Temple and Lehmann bounds for the Debye-screened Cornell potential for bottom–charm mesons in the p wave

In the continuum in three dimensions, H = −0.4∇² + V(r), in GeV and GeV⁻¹, for a reduced mass of 1.25, with V(r) = −0.5e^(−0.2r)/r + (1 − e^(−0.2r)). Bound the lowest level E with ℓ = 1, using N-term polynomials in r times r² e^(−0.8r) or in r² times r² e^(−0.125r²) as reduced radial functions. Errors are relative to the binding energy below V(∞) = 1.

Bounds are rounded outwards (lower ones down, upper ones up), and Temple's parameter ρ is rounded down. Errors and the gap come from the printed numbers.

Temple's bound, E ≥ ⟨H⟩ − σ²/(ρ − ⟨H⟩) with σ² = ⟨H²⟩ − ⟨H⟩², follows from (H − E)(H − ρ) ≥ 0. It needs a ρ above ⟨H⟩ and no higher than the rest of this sector's spectrum. Interval arithmetic shows V ≥ 0.9504 − 1.824/r. That Coulomb potential, a constant plus 0.4[−b/r] with b = 4.56, adds 0.4[−b²/(2n + 4)²] to that constant for n nodes. It therefore has its second level at 0.9504 + 0.4[−(4.56/6)²] ≈ 0.7194, so take ρ = 0.71. For reference, node counting gives 0.569941326 < E < 0.569941327. The tables give the N-term Ritz upper bound, that state's variance and Temple bound, and Lehmann's lower bound. Brackets give errors from the middle of the node count's interval.

For u = r² e^(−0.8r), Hu/u = 1.28/r + 0.744 − 0.5e^(−0.2r)/r − e^(−0.2r). ⟨1/r⟩ = 2/5 = 0.4, ⟨e^(−0.2r)/r⟩ = 8192/32805 ≈ 0.249718 and ⟨e^(−0.2r)⟩ = 32768/59049 ≈ 0.554929, so ⟨H⟩ ≈ 0.576212. The square is 1.6384/r² + 1.90464/r + 0.553536 − 1.28e^(−0.2r)/r² − 3.304e^(−0.2r)/r − 1.488e^(−0.2r) + 0.25e^(−0.4r)/r² + e^(−0.4r)/r + e^(−0.4r), so ⟨H²⟩ ≈ 0.3495253 + 0.7618560 + 0.5535360 − 0.1917834 − 0.8250684 − 0.8257343 + 0.0273067 + 0.1638400 + 0.3276800 ≈ 0.341158 and σ² ≈ 0.009138. Temple subtracts 0.009138/0.1338 ≈ 0.06830.
With u normalized and ru added, the matrices of 1, H and H² are S ≈ [[1, 3.125], [3.125, 11.7188]], H ≈ [[0.576212, 1.78607], [1.78607, 7.20978]] and G ≈ [[0.341158, 1.00593], [1.00593, 4.56568]]. From the unrounded entries, Ritz's equation is λ² − 1.43327λ + 0.493738 ≈ 0. Lehmann's bound, the best Temple bound in the span, is the root below ρ of det(G − ρH − λ(H − ρS)), here λ² − 2.00295λ + 0.805895 ≈ 0.
N | Ritz | its σ² | its Temple bound | Lehmann
1 | 0.5763 (1.5%) | 0.00914 | 0.507 (15%) | 0.507 (15%)
2 | 0.5759 (1.4%) | 0.00706 | 0.523 (11%) | 0.557 (3.0%)
3 | 0.57062 (0.16%) | 0.000516 | 0.5669 (0.71%) | 0.5685 (0.34%)
4 | 0.569973 (0.0074%) | 0.0001323 | 0.56902 (0.21%) | 0.56946 (0.11%)
6 | 0.5699494 (0.0019%) | 0.0000239 | 0.56977 (0.040%) | 0.569888 (0.012%)
8 | 0.569941369 (9.9×10⁻⁶%) | 3.73×10⁻⁷ | 0.5699387 (0.00061%) | 0.5699401 (0.00029%)
At N = 8 (90 ms), the Ritz state's innermost 1% of probability carries 85% of σ², and its outermost 1% carries 2%. The node count's ρ = 0.797 would take Lehmann's bound to 0.56994065 (0.00016%).

For u = r² e^(−0.125r²), Hu/u = 1.5 − 0.025r² − 0.5e^(−0.2r)/r − e^(−0.2r). ⟨r²⟩ = 10, ⟨e^(−0.2r)/r⟩ ≈ 0.225053 and ⟨e^(−0.2r)⟩ ≈ 0.558044, so ⟨H⟩ ≈ 0.5794295. The square is 2.25 − 0.075r² + 0.000625r⁴ − 1.5e^(−0.2r)/r − 3e^(−0.2r) + 0.025r e^(−0.2r) + 0.05r²e^(−0.2r) + 0.25e^(−0.4r)/r² + e^(−0.4r)/r + e^(−0.4r), so ⟨H²⟩ ≈ 2.25000000 − 0.75000000 + 0.08750000 − 0.33757915 − 1.67413242 + 0.03943011 + 0.24747798 + 0.01808701 + 0.13937122 + 0.32259124 ≈ 0.3427460 and σ² ≈ 0.0070075. Temple subtracts 0.0070075/0.13057 ≈ 0.05367.
Adding r²u gives S ≈ [[1, 10], [10, 140]], H ≈ [[0.579429, 5.76184], [5.76184, 92.0115]] and G ≈ [[0.342746, 3.3749], [3.3749, 64.1441]]. From the unrounded entries, Ritz's equation is λ² − 1.44737λ + 0.502885 ≈ 0. Lehmann's is λ² − 1.51879λ + 0.522282 ≈ 0.
N | Ritz | its σ² | its Temple bound | Lehmann
1 | 0.5795 (2.2%) | 0.00701 | 0.525 (10%) | 0.525 (10%)
2 | 0.5794 (2.2%) | 0.00695 | 0.526 (10%) | 0.526 (10%)
3 | 0.5717 (0.41%) | 0.00292 | 0.550 (4.6%) | 0.553 (3.9%)
4 | 0.5715 (0.36%) | 0.00272 | 0.551 (4.4%) | 0.553 (3.9%)
6 | 0.57045 (0.12%) | 0.00154 | 0.559 (2.5%) | 0.5605 (2.2%)
8 | 0.57018 (0.055%) | 0.00103 | 0.5628 (1.7%) | 0.5634 (1.5%)
At N = 8 (2.2 s), the Ritz state's innermost 1% of probability carries 70% of σ², and its outermost 1% carries 3%.

With ρ = 0.71, the tables give at best 0.5699401 ≤ E ≤ 0.569941369, a gap of 0.00030%.